Two electrons on a ring with two barriers

Two electrons (ħ = m = 1) move in the continuum on a ring of circumference 4, with −2 ≤ x ≤ 2, in the potential v(x) = 0.5χ[−1.25, −0.75] + 0.5χ[0.5, 1.5], where χ is 1 on its interval and 0 elsewhere. They have the softened Coulomb repulsion w(r) = 0.5/√(r² + 1) along the chord r = (4/π)|sin(πΔx/4)|. E is the lowest singlet without flux. What does a flux Φ of half a quantum do?

Bounds, including those on w and one-electron levels, are rounded outwards (lower ones down, upper ones up). Tabulated gaps come from the printed numbers.

The lowest one-electron levels are:
Φ | orbital | free wavenumber | energy to first order in v | certified at least
0 | 1 | 0 | 0 + 0.188 | 0.175
0 | 2, 3 | ±(1/2)π | 1.234 + 0.188 ± 0.136 | 1.283, 1.556
½ | 1, 2 | ±(1/4)π | 0.308 + 0.187 ± 0.052 | 0.438, 0.530
Dropping w gives E ≥ 2 × 0.175 = 0.350, and w ≥ w(4/π) ≥ 0.308 raises that to 0.658.

A preliminary trial state gives E ≤ 0.74. Bazley's inequality w ≥ P[P(w + c)⁻¹P]⁻¹P − c holds for any projection P and shift c > 0. If P keeps the orbital products with energy under the cutoff 0.74 + c, all others stay at or above 0.74, and a finite matrix gives the bound. For the orbitals (1,1) alone, ⟨w⟩ ≈ 0.388 would become 1/0.9226 − 0.7 ≈ 0.384 at c = 0.7. The cutoff 1.44 keeps one singlet and gives 0.735. The final trial state's main configurations in the first eight orbitals have these uncertified weights.
orbitals | energy | in that matrix's lowest state | in the final trial state
(1,1) | 2 × 0.175 = 0.350 | 1.0000 | 0.9993
(2,2) | 2 × 1.283 = 2.566 | left out | 0.0005
(3,3) | 2 × 1.556 = 3.112 | left out | 0.0002
all others | – | under 0.0005 | under 0.0005

Rayleigh–Ritz gives upper bounds, and gaps are relative to w's effect, 0.388.
c | cutoff | states | lower | upper | gap | time
0.7 | 1.44 | 1 | 0.7358 | 0.7398 | 1.0% | 40 ms
3 | 3.74 | 6 | 0.737985 | 0.738029 | 0.011% | 40 ms
10 | 10.74 | 15 | 0.7380082 | 0.7380169 | 0.0022% | 50 ms
So 0.7380082 ≤ E ≤ 0.7380169. Even without w, the enclosures of the orbital energies would leave a gap of 7.9×10⁻⁶. The trial state has ⟨w⟩ ≈ 0.384 and largest natural occupations 1.999, 0.001, under 0.001, under 0.001.

The same method encloses the other states.
state | bound without w | main orbitals and weight | lower | upper | minus E
lowest triplet at Φ = 0 | 1.458 | (1,2), over 99% | 1.7982868 | 1.7982934 | [1.0602699, 1.0602852]
lowest singlet at Φ = ½ | 0.876 | (1,1), 98% | 1.2780546 | 1.2780632 | [0.5400377, 0.5400550]
lowest triplet at Φ = ½ | 0.968 | (1,2), over 99% | 1.309680 | 1.309693 | [0.5716631, 0.5716848]
The flux raises the ground state by between 0.5400377 and 0.5400550. The ground state is a singlet at both fluxes.

Other repulsions give:
w | ground state at Φ = 0 | at Φ = ½ | shift
0.05/√(r² + 1) | singlet [0.39069, 0.39071] | singlet [0.91677, 0.91679] | [0.52606, 0.52610]
0.125/√(r² + 1) | singlet [0.44878, 0.44880] | singlet [0.97761, 0.97763] | [0.52881, 0.52885]
0.25/√(r² + 1) | singlet [0.54541, 0.54542] | singlet [1.07845, 1.07847] | [0.53303, 0.53306]
0.75/√(r² + 1) | singlet [0.92972, 0.92974] | singlet [1.47493, 1.47495] | [0.54519, 0.54523]